Slowest relaxation of exchange of single quanta between equally spaced levels

N particles react by
A + C ⇌ 2B, k = 2 forward, 4 back
A + D ⇌ B + C, k = 4 forward, 6 back
A + E ⇌ B + D, k = 3 forward, 2 back
B + D ⇌ 2C, k = 4 forward, 3 back
B + E ⇌ C + D, k = 6 forward, 2 back
C + E ⇌ 2D, k = 9 forward, 4 back
at rates k·nn′/N, or k·n(n − 1)/N for like reactants. Bound the master equation's least nonzero decay rate Δ, over all compositions, as N → ∞.

All bounds are rounded outwards (lower ones down, upper ones up).

Write dp/dt = −Hp/N. Detailed balance holds at A:B:C:D:E = 1:1:2:3:2, so H is similar to a sum of positive terms hᵢⱼ, one for each pair of particles. It conserves n(B) + 2n(C) + 3n(D) + 4n(E). Two particles: H = [[2,−8], [−2,8]] on AC,BB; H = [[4,−6], [−4,6]] on AD,BC; H = [[3,−2,0], [−3,6,−6], [0,−4,6]] on AE,BD,CC; H = [[6,−2], [−6,2]] on BE,CD; H = [[9,−8], [−9,8]] on CE,DD; and H = 0 on any other pair. So a pair term has norm 17.

Upper bounds. The fractions obey a′ = −2ac − 4ad − 3ae + 4b² + 6bc + 2bd, b′ = 4ac + 4ad + 3ae − 8b² − 6bc − 6bd − 6be + 3c² + 2cd, c′ = −2ac + 4ad + 4b² − 6bc + 8bd + 6be − 6c² − 2cd − 9ce + 4d², d′ = −4ad + 3ae + 6bc − 6bd + 6be + 3c² − 2cd + 18ce − 8d², e′ = −3ae + 2bd − 6be + 2cd − 9ce + 4d². Near an equilibrium, linear observables are eigenfunctions up to an error of order 1/√N, so each nonzero eigenvalue x of the linearized dynamics is at least Δ. Among the species present, its matrix is minus the Jacobian. For absent species it is instead minus the rate matrix of one such particle in that background, which counts as lost when a reaction leaves two of them. A search for equilibria with low x gave these examples. By composition A:B:C:D:E,
1:0:0:0:0 has [[0,0,0,0,0], [0,0,0,0,0], [0,0,2,0,0], [0,0,0,4,0], [0,0,0,0,3]], x²(x − 2)(x − 3)(x − 4) = 0, so Δ ≤ 2.
0:0:0:0:1 has [[3,0,0,0,0], [0,6,0,0,0], [0,0,9,0,0], [0,0,0,0,0], [0,0,0,0,0]], x²(x − 3)(x − 6)(x − 9) = 0, so Δ ≤ 3.
1:4:32:192:512 has [[2368,−608,−22,−4,3], [−2432,4480,−556,−44,21], [−704,−4448,5402,−1508,264], [−768,−2112,−9048,3164,−603], [1536,2688,4224,−1608,315]]/741, so Δ ≤ 2.715.
1:1:2:3:2 has [[22,−26,−4,2,3], [−26,58,−16,−2,3], [−8,−32,56,−32,12], [6,−6,−48,62,−45], [6,6,12,−30,27]]/9, x²(81x³ − 2025x² + 15224x − 32768) = 0, so Δ ≤ 3.717.
1:2:8:24:32 has [[208,−112,−10,0,3], [−224,416,−88,−8,9], [−80,−352,446,−196,60], [0,−96,−588,416,−159], [96,144,240,−212,87]]/67, x²(300763x³ − 7061197x² + 48016354x − 87558120) = 0, so Δ ≤ 2.925.

Lower bounds. H² sums products of pair terms that coincide (≥ 0), share one particle (T) or are disjoint (R ≥ 0). If T + tR ≥ κH for n particles and some fixed t, averaging over the n-subsets of N particles gives T + tR(n − 3)/(N − 3) ≥ κH(N − 2)/(n − 2). For large N the left side is at most H², so Δ ≥ κ/(n − 2). For n = 3, κ is the least generalized eigenvalue away from the zero mode. On the classes of connected states on which H acts:
AAC,ABB: H = [[4,−8], [−4,8]], T = [[8,−16], [−8,16]], κ = 2
AAD,ABC,BBB: H = [[8,−6,0], [−8,8,−24], [0,−2,24]], T = [[32,−36,144], [−48,80,−528], [16,−44,384]], κ² − 20κ + 52 = 0, κ = 10 − 4√3
AAE,ABD,ACC,BBC: H = [[6,−2,0,0], [−6,10,−6,−12], [0,−4,10,−8], [0,−4,−4,20]], T = [[18,−14,0,24], [−42,78,0,−192], [0,0,56,−112], [24,−64,−56,280]], 7κ³ − 147κ² + 730κ − 952 = 0, κ = 2.112
ABE,ACD,BBD,BCC: H = [[9,−2,−4,0], [−6,8,−8,−12], [−3,−2,20,−6], [0,−4,−8,18]], T = [[42,−10,−64,36], [−30,64,−24,−144], [−48,−6,264,−132], [36,−48,−176,240]], 9κ³ − 250κ² + 1965κ − 4216 = 0, κ = 3.528
ACE,ADD,BBE,BCD,CCC: H = [[14,−8,−8,−2,0], [−9,16,0,−6,0], [−2,0,20,−2,0], [−3,−8,−12,14,−18], [0,0,0,−4,18]], T = [[102,−88,−168,26,0], [−99,160,144,−102,108], [−42,32,264,−48,36], [39,−136,−288,204,−360], [0,32,48,−80,216]], 29κ⁴ − 1152κ³ + 15317κ² − 79894κ + 134304 = 0, κ = 3.260
ADE,BCE,BDD,CCD: H = [[7,−6,−4,0], [−4,21,−8,−4], [−3,−9,20,−6], [0,−6,−8,10]], T = [[30,−72,−24,36], [−48,300,−144,−44], [−18,−162,264,−72], [36,−66,−96,80]], 59κ³ − 1594κ² + 11340κ − 10872 = 0, κ = 1.131
AEE,BDE,CCE,CDD: H = [[6,−2,0,0], [−6,12,−6,−4], [0,−4,24,−8], [0,−6,−18,12]], T = [[18,−18,0,8], [−54,90,−72,−16], [0,−48,378,−136], [36,−24,−306,144]], 2κ³ − 49κ² + 291κ − 282 = 0, κ = 1.199
BEE,CDE,DDD: H = [[12,−2,0], [−12,11,−24], [0,−9,24]], T = [[72,−30,48], [−180,192,−432], [108,−162,384]], κ² − 22κ + 78 = 0, κ = 11 − √43
CEE,DDE: H = [[18,−8], [−18,8]], T = [[162,−72], [−162,72]], κ = 9
So Δ ≥ 1.13.
For n = 4, t = 1, κ is the least generalized eigenvalue away from the zero mode. On the worst classes of connected states on which H acts:
AAAC,AABB: H = [[6,−8], [−6,8]], T + R = [[24,−32], [−24,32]], κ = 4
ADEE,BCEE,BDDE,CCDE,CDDD: H = [[10,−6,−4,0,0], [−4,36,−8,−4,0], [−6,−18,26,−6,−6], [0,−12,−8,28,−24], [0,0,−6,−18,30]], T + R = [[78,−144,−60,36,24], [−96,1050,−312,−176,144], [−90,−702,612,−72,−144], [72,−528,−96,914,−936], [36,324,−144,−702,912]], κ = 3.099
AEEE,BDEE,CCEE,CDDE,DDDD: H = [[9,−2,0,0,0], [−9,18,−6,−4,0], [0,−4,42,−8,0], [0,−12,−36,21,−48], [0,0,0,−9,48]], T + R = [[54,−36,0,8,0], [−162,252,−144,−76,192], [0,−96,1404,−352,384], [108,−228,−1584,888,−2496], [0,108,324,−468,1920]], 3κ⁴ − 274κ³ + 7780κ² − 74784κ + 175152 = 0, κ = 3.415
So Δ ≥ 1.54.

Lower bounds on Δ as n grows. Knabe's version uses only the n-particle gap ε and the pair term's norm, and the other columns are κ/(n − 2):
n | largest matrix | gap ε of H ≥ | Knabe (ε − 17)/(n − 2) | t = 0 | t = 1 | t = 100 | seconds
3 | 5 | 5.736 | none | 1.13 | 1.13 | 1.13 | 0.08
4 | 8 | 8.199 | none | 1.54 | 1.54 | 1.56 | 0.1
5 | 12 | 10.87 | none | 1.80 | 1.81 | 1.82 | 0.1
7 | 24 | 16.5 | none | 2 | 2 | 2 | 0.3
10 | 55 | 24.68 | 24/25 | 2 | 2 | 2 | 0.9
15 | 150 | 35.99 | 1.46 | 1.99999 | 1.99999 | 1.99999 | 2

So Δ = 2 exactly. A worst state (uncertified) at n = 15, t = 100 has mean composition 92:3:5:≈0:≈0%, against 100:0:0:0:0% for the best equilibrium above.